Anticommuting sets for an Ising model with Dzyaloshinskii–Moriya terms on a square

Each site has a spin ½ with Pauli matrices X, Y, Z, and a string is a product of these. Enclose the lowest eigenvalue E₀ of
  (a) H = 3Z₁Z₂ + 3Z₁Z₄ + 3Z₂Z₃ + 3Z₃Z₄ + 2X₁Z₂ − 2Z₁X₂ + 2X₁Z₄ − 2Z₁X₄ + X₂Z₃ − Z₂X₃ + X₃Z₄ − Z₃X₄
  (b) H = Z₁Z₂ + Z₁Z₄ + Z₂Z₃ + Z₃Z₄ + X₁Z₂ − Z₁X₂ + X₁Z₄ − Z₁X₄ + X₂Z₃ − Z₂X₃ + X₃Z₄ − Z₃X₄
  (c) H = −2Z₁Z₂ + Z₁Z₄ − 2Z₂Z₃ + Z₃Z₄ + X₁Z₂ − Z₁X₂ + 2X₁Z₄ − 2Z₁X₄ + X₂Z₃ − Z₂X₃ + 2X₃Z₄ − 2Z₃X₄

Bounds are rounded outwards (lower ones down, upper ones up). Percentages come from the rounded numbers as printed.

(a) Giving each term its own lowest eigenvalue, E₀ ≥ −24. These terms anticommute:
  Z₁Z₂ with X₁Z₂, Z₁X₂, X₁Z₄, X₂Z₃
  Z₁Z₄ with X₁Z₂, X₁Z₄, Z₁X₄, Z₃X₄
  Z₂Z₃ with Z₁X₂, X₂Z₃, Z₂X₃, X₃Z₄
  Z₃Z₄ with Z₁X₄, Z₂X₃, X₃Z₄, Z₃X₄
  X₁Z₂ with Z₁X₄, X₂Z₃
  Z₁X₂ with X₁Z₄, Z₂X₃
  X₁Z₄ with Z₃X₄
  Z₁X₄ with X₃Z₄
  X₂Z₃ with X₃Z₄
  Z₂X₃ with Z₃X₄
A sum Σ aP of mutually anticommuting strings squares to Σ a², so it is at least −√(Σ a²). Splitting the terms into such groups,
  −2Z₁X₂ + 3Z₁Z₂ + 2X₁Z₄ ≥ −√(4 + 9 + 4) = −√17
  2X₁Z₂ − 2Z₁X₄ + 3Z₁Z₄ ≥ −√(4 + 4 + 9) = −√17
  −Z₂X₃ − Z₃X₄ + 3Z₃Z₄ ≥ −√(1 + 1 + 9) = −√11
  X₂Z₃ + 3Z₂Z₃ + X₃Z₄ ≥ −√(1 + 9 + 1) = −√11
and E₀ ≥ −2√11 − 2√17 ≥ −14.8795.

Putting a = ⟨P⟩ gives Σ⟨P⟩² ≤ 1 on any such set. These inequalities can be added with weights, even where the sets overlap. The weighted sets
  3 × {Z₁Z₂, X₁Z₂, X₂Z₃}
  4 × {Z₂Z₃, Z₁X₂, Z₂X₃}
  2 × {Z₁Z₂, Z₁X₂, X₁Z₄}
  2 × {Z₁Z₄, X₁Z₂, Z₁X₄}
  3 × {Z₁Z₄, X₁Z₄, Z₃X₄}
  4 × {Z₃Z₄, Z₁X₄, X₃Z₄}
add up to 5⟨Z₁Z₂⟩² + 5⟨Z₁Z₄⟩² + 4⟨Z₂Z₃⟩² + 4⟨Z₃Z₄⟩² + 5⟨X₁Z₂⟩² + 6⟨Z₁X₂⟩² + 5⟨X₁Z₄⟩² + 6⟨Z₁X₄⟩² + 3⟨X₂Z₃⟩² + 4⟨Z₂X₃⟩² + 4⟨X₃Z₄⟩² + 3⟨Z₃X₄⟩² ≤ 18. By Cauchy–Schwarz, with each squared coupling divided by its coefficient in that sum,
  ⟨H⟩² ≤ 18·(9/5 + 9/5 + 9/4 + 9/4 + 4/5 + 4/6 + 4/5 + 4/6 + 1/3 + 1/4 + 1/4 + 1/3) = 1098/5,
so E₀ ≥ −14.8190.

For an upper bound, take these blocks side by side (unnormalized, with Z = 1 on ↑):
  |↑↑⟩ + 4|↑↓⟩ + |↓↓⟩ on sites 1 and 4, with ⟨X₁⟩ = ⟨X₄⟩ = ⟨Z₁X₄⟩ = 4/9, ⟨Z₁⟩ = 8/9, ⟨Z₄⟩ = −8/9, ⟨X₁Z₄⟩ = −4/9, ⟨Z₁Z₄⟩ = −7/9
  |↓↑⟩ on sites 2 and 3, with ⟨X₂⟩ = ⟨X₃⟩ = ⟨X₂Z₃⟩ = ⟨Z₂X₃⟩ = 0, ⟨Z₂⟩ = ⟨Z₂Z₃⟩ = −1, ⟨Z₃⟩ = 1
A term's mean is the product of its parts' means in the blocks. This gives ⟨H⟩ = 3·(8/9)·(−1) + 3·(−7/9) + 3·(−1) + 3·(−8/9) + 2·(4/9)·(−1) + 2·(−4/9) − 2·(4/9) − 4/9 = −124/9 ≤ −13.7777.

Hence −14.8190 ≤ E₀ ≤ −13.7777, a gap of 7.6% of the trial energy's depth below the spectrum's mean (at 0). Numerically (uncertified) E₀ ≈ −13.9944, so the lower bound has 79% of the slack. In the numerical ground state the sets have Σ⟨P⟩² ≈ 0.98, 0.98, 0.99, 0.98, 0.96, 0.99. Equality in the bound would need, among other things, ⟨X₂Z₃⟩ ≈ −0.40, ⟨Z₁X₂⟩ ≈ 0.40 and ⟨Z₂X₃⟩ ≈ 0.30, where that state has 0.08, 0.18 and 0.04.

(b) Term by term, E₀ ≥ −12. Grouping the terms,
  −Z₁X₂ + Z₁Z₂ + X₁Z₄ ≥ −√(1 + 1 + 1) = −√3
  X₁Z₂ − Z₁X₄ + Z₁Z₄ ≥ −√(1 + 1 + 1) = −√3
  −Z₂X₃ − Z₃X₄ + Z₃Z₄ ≥ −√(1 + 1 + 1) = −√3
  X₂Z₃ + Z₂Z₃ + X₃Z₄ ≥ −√(1 + 1 + 1) = −√3
and E₀ ≥ −4√3 ≥ −6.9283.

For an upper bound, take these blocks side by side:
  2|↑↑↑⟩ + 5|↑↑↓⟩ − |↑↓↑⟩ + 2|↓↑↓⟩ on sites 1, 3 and 4, with ⟨X₁⟩ = ⟨Z₁X₄⟩ = ⟨Z₃X₄⟩ = 10/17, ⟨Z₁⟩ = 13/17, ⟨X₃⟩ = ⟨X₃Z₄⟩ = −2/17, ⟨Z₃⟩ = 16/17, ⟨X₁Z₄⟩ = −10/17, ⟨Z₁Z₄⟩ = −8/17, ⟨Z₃Z₄⟩ = −13/17
  |↓⟩ on site 2, with ⟨X₂⟩ = 0, ⟨Z₂⟩ = −1
This gives ⟨H⟩ = (13/17)·(−1) − 8/17 + (−1)·(16/17) − 13/17 + (10/17)·(−1) − 10/17 − 10/17 − (−1)·(−2/17) − 2/17 − 10/17 = −94/17 ≤ −5.5294.

Hence −6.9283 ≤ E₀ ≤ −5.5294, a gap of 25% of the trial energy's depth below the spectrum's mean (at 0). Numerically E₀ ≈ −5.8064, so the lower bound has 80% of the slack.

(c) Term by term, E₀ ≥ −18. Grouping the terms,
  −Z₁X₂ − 2Z₁Z₂ + 2X₁Z₄ ≥ −√(1 + 4 + 4) = −3
  X₁Z₂ − 2Z₁X₄ + Z₁Z₄ ≥ −√(1 + 4 + 1) = −√6
  −Z₂X₃ − 2Z₃X₄ + Z₃Z₄ ≥ −√(1 + 4 + 1) = −√6
  X₂Z₃ − 2Z₂Z₃ + 2X₃Z₄ ≥ −√(1 + 4 + 4) = −3
and E₀ ≥ −6 − 2√6 ≥ −10.8990.

The weighted sets
  2 × {Z₁Z₂, X₁Z₂, X₂Z₃}
  2 × {Z₂Z₃, Z₁X₂, Z₂X₃}
  1 × {Z₁Z₂, Z₁X₂, X₁Z₄}
  3 × {Z₁Z₄, X₁Z₄, Z₃X₄}
  1 × {Z₂Z₃, X₂Z₃, X₃Z₄}
  3 × {Z₃Z₄, Z₁X₄, X₃Z₄}
add up to 3⟨Z₁Z₂⟩² + 3⟨Z₁Z₄⟩² + 3⟨Z₂Z₃⟩² + 3⟨Z₃Z₄⟩² + 2⟨X₁Z₂⟩² + 3⟨Z₁X₂⟩² + 4⟨X₁Z₄⟩² + 3⟨Z₁X₄⟩² + 3⟨X₂Z₃⟩² + 2⟨Z₂X₃⟩² + 4⟨X₃Z₄⟩² + 3⟨Z₃X₄⟩² ≤ 12. By Cauchy–Schwarz,
  ⟨H⟩² ≤ 12·(4/3 + 1/3 + 4/3 + 1/3 + 1/2 + 1/3 + 4/4 + 4/3 + 1/3 + 1/2 + 4/4 + 4/3) = 116,
so E₀ ≥ −2√29 ≥ −10.7704.

For an upper bound, take these blocks side by side:
  |↑↓↑⟩ + |↑↓↓⟩ + 2|↓↑↑⟩ − 6|↓↓↑⟩ + 4|↓↓↓⟩ on sites 1, 3 and 4, with ⟨X₁⟩ = −2/29, ⟨Z₁⟩ = −27/29, ⟨X₃⟩ = ⟨Z₁Z₄⟩ = ⟨X₃Z₄⟩ = −12/29, ⟨Z₃⟩ = −25/29, ⟨X₁Z₄⟩ = −10/29, ⟨Z₁X₄⟩ = 25/29, ⟨Z₃X₄⟩ = 23/29, ⟨Z₃Z₄⟩ = −8/29
  |↓⟩ on site 2, with ⟨X₂⟩ = 0, ⟨Z₂⟩ = −1
This gives ⟨H⟩ = −2·(−27/29)·(−1) − 12/29 − 2·(−1)·(−25/29) − 8/29 + (−2/29)·(−1) + 2·(−10/29) − 2·(25/29) − (−1)·(−12/29) + 2·(−12/29) − 2·(23/29) = −274/29 ≤ −9.4482.

Hence −10.7704 ≤ E₀ ≤ −9.4482, a gap of 14% of the trial energy's depth below the spectrum's mean (at 0). Numerically E₀ ≈ −9.7280, so the lower bound has 79% of the slack. In the ground state the sets have Σ⟨P⟩² ≈ 0.82, 0.87, 0.94, 0.95, 0.95, 0.94. Equality in the bound would need, among other things, ⟨X₁Z₂⟩ ≈ −0.56, ⟨X₁Z₄⟩ ≈ −0.56 and ⟨Z₁X₂⟩ ≈ 0.37, where that state has −0.07, −0.36 and 0.12.